Bounds on the spin states of a linear σ bridge between a t₂g³ ion with an empty e_g orbital and an e_g¹ ion

The cluster has seven orbitals and six electrons, with model parameters in eV:
- ion A: orbitals xz, yz, xy and z² at ε = −4.8, with z² raised by 1; U = 5, J = 0.8
- ligand L: orbital z at ε = 0; no interaction
- ion B: orbitals z² and x²−y² at ε = 1.4, with x²−y² raised by 1; U = 5, J = 0.8
Each atom has Σ εᵢnᵢ + U Σ nᵢ↑nᵢ↓, plus Kanamori's (U − 5J/2)nᵢnⱼ − 2J Sᵢ·Sⱼ + J(c†ᵢ↑c†ᵢ↓cⱼ↓cⱼ↑ + h.c.) for each pair of its orbitals. The hopping −t Σσ (c†ᵢσ cⱼσ + h.c.) has t = 1 for A(z²)–L(z) and B(z²)–L(z).

E(S) is this finite model's lowest energy with total spin S, measured from −5.2 eV, the rounded minimum without hopping. Which spin is lowest, and how much of the Hilbert space does a proof need?

Bounds are rounded outwards (lower ones down, upper ones up, after a tiny safety margin that can shift even round values). Unless stated otherwise, differences and percentages come from the printed numbers.

Write n(s) for an atom with n electrons and spin s. The atomic multiplets used below are
- A: 3(3/2) at −6.6; 3(1/2) at −4.2; 4(2) at −2.6; 4(1) at 0.6; 5(3/2) at 8.8; 5(1/2) at 11.2
- L: 0 for any filling
- B: 0(0) at 0; 1(1/2) at 1.4; 2(0) at 7.519 and 10.081

Sort the states of spin S into classes by the multiplet on each atom. If a state's parts have lengths xₖ, then ⟨H⟩ ≥ Σ fₖxₖ² − 2Σ τₖₗxₖxₗ, where fₖ is class k's atomic energy and τₖₗ, for l < k, is the norm of the hopping between two classes. So this comparison matrix's lowest eigenvalue bounds E(S) from below. H also conserves the parity of the electron count in each of {A(z²), L(z), B(z²)}, A(xz), A(yz), A(xy) and B(x²−y²), so each parity sector can have its own matrix, and E(S) is at least the least of their bounds. Numerically a lowest state lies in (odd, odd, odd, odd, even) for S = 1 and 2. There the matrix has 18 classes for S = 1 and 11 classes for S = 2, of which the table lists the main ones.

class | A L B | f | τ to earlier rows, S = 1 | τ to earlier rows, S = 2 | x² at the bound, S = 2 | true weight
1 | 3(3/2) 2(0) 1(1/2) | 0 | – | – | 0.865 | 0.889
2 | 3(1/2) 2(0) 1(1/2) | 2.4 | – | no such state | – | –
3 | 4(2) 2(0) 0(0) | 2.6 | no such state | – | 0.017 | 0.008
4 | 4(2) 1(1/2) 1(1/2) | 4 | 1.12 to 1 | 1.12 to 1, 1.41 to 3 | 0.083 | 0.069
5 | 4(1) 2(0) 0(0) | 5.8 | – | no such state | – | –
6 | 3(3/2) 1(1/2) 2(0) | 6.119 | 0.944 to 1 | 0.944 to 1 | 0.019 | 0.019
7 | 4(1) 1(1/2) 1(1/2) | 7.2 | 0.866 to 1, 1.22 to 2, 1.41 to 5 | 0.866 to 1 | 0.011 | 0.012
8 | 3(3/2) 1(1/2) 2(0) | 8.681 | 0.331 to 1 | 0.331 to 1 | 0.001 | 0.001
9 | 4(2) 0(0) 2(0) | 10.119 | no such state | 1.33 to 4, 1.00 to 6 | 0.003 | 0.001
10 | 4(2) 0(0) 2(0) | 12.681 | no such state | 0.468 to 4, 1.00 to 8 | 0.0002 | 0.00009
11 | 4(1) 0(0) 2(0) | 13.319 | 1.00 to 6, 1.33 to 7 | no such state | – | –
12 | 5(3/2) 1(1/2) 0(0) | 14 | 1.00 to 5 | 1.00 to 3 | 0.0001 | 0.00006
13 | 5(3/2) 0(0) 1(1/2) | 15.4 | 1.12 to 4, 0.866 to 7, 1.00 to 12 | 1.12 to 4, 0.866 to 7, 1.00 to 12 | 0.0007 | 0.0006
14 | 5(1/2) 0(0) 1(1/2) | 17.8 | 1.22 to 7 | no such state | – | –
the rest | … | … | … | … | 0.00002 | <0.0001

With their entries unrounded, the whole matrices' lowest eigenvalues are at least −0.549 and −0.599. Next, keep all states below a cut in f. Alone they give an upper bound. Keeping their coupling to the rest, whose own block is replaced by floors from its comparison matrix, gives a lower bound. For S = 2 the cuts keep 1, 9, 21, 83 and 133 of 140 states. The last row is a verified diagonalization, and the others took 1.9 s in all.

method | E(1) | E(2)
classes by charge alone | ≥ −0.897 | ≥ −0.923
classes by multiplet | ≥ −0.549 | ≥ −0.599
classes by multiplet and parity | ≥ −0.549 | ≥ −0.599
cut at 1 eV | [−0.549, 0.001] | [−0.599, 0.001]
cut at 3 eV | [−0.549, 0.001] | [−0.599, 0.001]
cut at 6 eV | [−0.549, −0.291] | [−0.596, −0.311]
cut at 10 eV | [−0.537, −0.522] | [−0.561, −0.536]
cut at 16 eV | [−0.537, −0.536] | [−0.561, −0.560]
all states | [−0.5361, −0.5360] | [−0.5604, −0.5603]

For S = 2 the multiplet bound in the sector shown misses the last row's upper end by 0.0387 eV, or 6.9% of |E(2)|, which measures the gain from hopping. Making the true state's couplings between classes all negative accounts for 1% of the unrounded slack; that part is interference around loops of classes. The ground state is a quintet, as the same diagonalization puts the spins not shown at or above 1.88 eV, and the triplet is 24.2 to 24.4 meV higher. Given its upper bound, the rows down to classes by multiplet already exclude the other spin shown.

With every hopping scaled, the bound by multiplet and parity and a numerical eigenvector give these brackets.

factor | E(1) | E(2) | width/|E(2)|
0.25 | [−0.03580, −0.03574] | [−0.03606, −0.03586] | 0.56%
0.5 | [−0.14179, −0.14093] | [−0.1457, −0.1427] | 2.1%
1.5 | [−1.191, −1.129] | [−1.357, −1.224] | 11%
2 | [−2.049, −1.871] | [−2.354, −2.091] | 13%